Weighted cluster bounds for the spinless t–V model on a two-dimensional net with 10-rings and four sites per cell at n = 1/2

Spinless fermions move on an infinite two-dimensional lattice with sites A, B, C and D in each cell. Each cell's bonds, with the far end's cell offset in brackets, are of two types:
  α: A–D, B–C, B–D, A–C(0,1)
  β: A–B(1,0)
Coordination numbers are 3 for A and B, and 2 for C and D.

  H = Σ_bonds [−t T_ij + V q_i q_j],

with T_ij = c†_i c_j + h.c. and q_i = n_i − ½. Here t = 1 and V = 6. There are n = 1/2 fermions per site, or 2 per cell, and e is the ground-state energy per site. How well do clusters of 2 to 14 sites bound e from below?

Bounds are rounded outwards (lower ones down, upper ones up). Unless stated otherwise, gaps and percentages come from the printed numbers.

Single bonds. First write H as a sum of two-site operators h.
  α, 4 per cell (1 = A, 2 = D): h = −T_12 + 6 q_1 q_2. With N = 0 to 2 fermions the lowest levels are 1.5, −2.5 and 1.5.
  β, 1 per cell (1 = A, 2 = B): the same h as α.
The minima add, so e ≥ [4 × (−2.5) − 2.5]/4 = −3.1250.

Upper bounds come from trial states. Uncorrelated sites, filled at random, have energy 0. A Hartree–Fock state in a doubled cell (densities that differ by up to 0.95 on equivalent sites) gives e ≤ −2.00341. Separate strips holding 14/15 of the bonds, in matrix-product states of bond dimension 50, give e ≤ −1.88152. A gap is the distance from a lower bound to −2.00341, relative to the energy 2.00341 gained over the uncorrelated sites.

Anderson's clusters. Averaging a ground state over the lattice's symmetries keeps its energy and gives equivalent terms equal means. The equivalent sites are A ~ B and C ~ D. So if a cluster operator h has the same total coefficient, for each type of term, as one cell of H, then 4e = ⟨h⟩, which is at least the lowest level λ of h over all sectors of particle number. Particle–hole symmetry makes a chemical potential unnecessary. A cluster's means refer to the lowest state of h, or to a mixture if there are several. The table gives the lower bound on e when each total is shared equally, and when the shares are optimized. Sites are named by position, so B10 is site B of cell (1,0).
row | sites | shape | bonds | largest sector | equal weights | optimized | gap | seconds
(a) | A00 D00 B10 | path | 1α 1β | 3 | −2.57943 | −2.57943 | 29% | <0.1
(b) | A00 D00 C01 B10 | star | 2α 1β | 6 | −2.09670 | −2.09670 | 4.7% | <0.1
(c) | A00 D00 C01 B10 C10 | tree | 3α 1β | 10 | −2.16279 | −2.07624 | 3.6% | <0.1
(d) | A00 B00 D00 C01 B10 | tree | 3α 1β | 10 | −2.12290 | −2.04666 | 2.2% | <0.1
(e) | A00 D00 C01 B10 C10 D10 | tree | 4α 1β | 20 | −2.05793 | −2.05793 | 2.7% | <0.1
(f) | A00 B00 D00 B01 C01 B10 | tree | 4α 1β | 20 | −2.19143 | −2.04260 | 2.0% | <0.1
(g) | A00 B00 D00 C01 B10 C10 D10 | tree | 5α 1β | 35 | −2.07477 | −2.02514 | 1.1% | 0.1
(h) | A00 B00 D00 B01 C01 B10 C10 D10 | tree | 6α 1β | 70 | −2.08320 | −2.01527 | 0.59% | 0.1
(i) | A00 A01 B01 C01 D01 B10 D10 B11 C11 | path | 6α 2β | 126 | −2.15679 | −2.08561 | 4.1% | 0.2
(j) | A01 B01 D01 B02 C02 A10 B11 C11 D11 | tree | 7α 1β | 126 | −2.10253 | −2.01191 | 0.42% | 0.2
(k) | A00 A01 B01 C01 D01 A10 B10 D10 B11 C11 | 10-ring | 8α 2β | 252 | −2.08518 | −2.08518 | 4.1% | 0.1
(l) | A01 B01 D01 B02 C02 A10 A11 B11 C11 D11 | tree | 8α 1β | 252 | −2.13965 | −2.00957 | 0.31% | 0.2
(m) | A00 D00 A01 B01 C01 D01 A10 B10 C10 D10 B11 C11 | 10-ring, two dangling sites | 10α 2β | 924 | −2.05751 | −2.01402 | 0.53% | 1
(n) | A01 B01 D01 C02 A10 B10 D10 A11 B11 C11 D11 B20 | tree | 9α 2β | 924 | −2.10026 | −2.00784 | 0.22% | 3
(o) | A00 D00 A01 B01 C01 D01 C02 A10 B10 C10 D10 B11 C11 D11 | 10-ring, four dangling sites | 12α 2β | 3432 | −2.03454 | −2.01223 | 0.44% | 2
With equal weights (c), (d), (f), (g), (h), (i), (j), (k), (l) and (n) each lose to some smaller cluster. Optimized, (g) with 7 sites beats every equal-weight row. At equal size, optimized (l) beats (k) and (n) beats (m) despite having fewer bonds.

Number the sites as listed, from 1. Row (c) has bonds α 12 13 45, β 14. Its optimized weights round to
  h = −3.53(T_12 + T_13)/2 − 0.47 T_45 − T_14 + 24.17(q_1 q_2 + q_1 q_3)/2 − 0.17 q_4 q_5 + 6 q_1 q_4.
With 0, 1, 2, … fermions the lowest levels are about 7.50, −8.301, −8.305, −8.305, −8.301, 7.50. The proved minimum gives e ≥ −8.30509/4 ≥ −2.07628. A separate certificate, not shown, has less rounded coefficients, and its own minimum over all particle numbers gives −2.07624.

Row (d) has bonds α 13 14 23, β 15. Its optimized weights round to
  h = −0.8 T_13 − 1.99 T_14 − 1.21 T_23 − T_15 + 21.27 q_1 q_3 + 3.14 q_1 q_4 − 0.41 q_2 q_3 + 6 q_1 q_5.
The levels are about 7.50, −8.188, −8.187, −8.187, −8.188, 7.50. The proved minimum gives e ≥ −8.18820/4 = −2.04705. A separate certificate with less rounded coefficients gives −2.04666.

Row (f) has bonds α 13 15 23 45, β 16. Its optimized weights round to
  h = −2.75(T_13 + T_15)/2 − 1.25(T_23 + T_45)/2 − T_16 + 24.4(q_1 q_3 + q_1 q_5)/2 − 0.4(q_2 q_3 + q_4 q_5)/2 + 6 q_1 q_6.
The levels are about 7.50, −8.171, −8.165, −8.170, −8.165, −8.171, 7.50. The proved minimum gives e ≥ −8.17092/4 = −2.04273. A separate certificate with less rounded coefficients gives −2.04260.

Row (j) has bonds α 13 15 23 45 68 78 79, β 17. In its certificate, h is the sum over rows of the coefficient times the average of the operators.
operators | equal share | mean at equal shares (uncertified) | optimized coefficient, rounded
T_ij on α bonds, total −4:
  T_13, T_15 | 2/7 | 0.17 | −1.69
  T_23, T_45 | 2/7 | 0.59 | −0.89
  T_68 | 1/7 | 0.60 | −0.35
  T_78 | 1/7 | 0.15 | −0.35
  T_79 | 1/7 | 0.26 | −0.72
q_i q_j on α bonds, total 24:
  q_1 q_3, q_1 q_5 | 2/7 | −0.19 | 16.39
  q_2 q_3, q_4 q_5 | 2/7 | −0.25 | 0.47
  q_6 q_8 | 1/7 | −0.25 | −0.09
  q_7 q_8 | 1/7 | −0.19 | 6.66
  q_7 q_9 | 1/7 | −0.23 | 0.57
The terms that leave no choice add −T_17 + 6 q_1 q_7.
The levels are about 7.50, −4.09, −7.35, −8.047, −8.048, −8.048, −8.047, −7.35, −4.09, 7.50. The proved minimum gives e ≥ −8.04763/4 ≥ −2.01191. Equal weights let ⟨T_68⟩ exceed ⟨T_78⟩ by 0.45, and the optimum brings both to about 0.24.

Reweighting (j) gains 0.09062, or 91% of its gap at equal weights. By the unrounded bounds of separate runs, reweighting only q_i q_j gives 89% of that gain and only T_ij gives 65%.

The gap 0.00850 of (j) splits among the terms of H by the difference of their uncertified means:
term | coefficient per site | mean in the bound | in the best trial state | part of the gap
T_ij on α bonds | −1 | 0.2430 | 0.2111 | 0.0319
T_ij on β bonds | −0.25 | 0.1619 | 0.1552 | 0.0017
q_i q_j on α bonds | 6 | −0.2328 | −0.2354 | −0.0156
q_i q_j on β bonds | 1.5 | −0.2210 | −0.2273 | −0.0095

Result: −2.00784 ≤ e ≤ −2.00341, a gap of 0.22%. The lower bound comes from row (n), by a separate certificate that is not shown.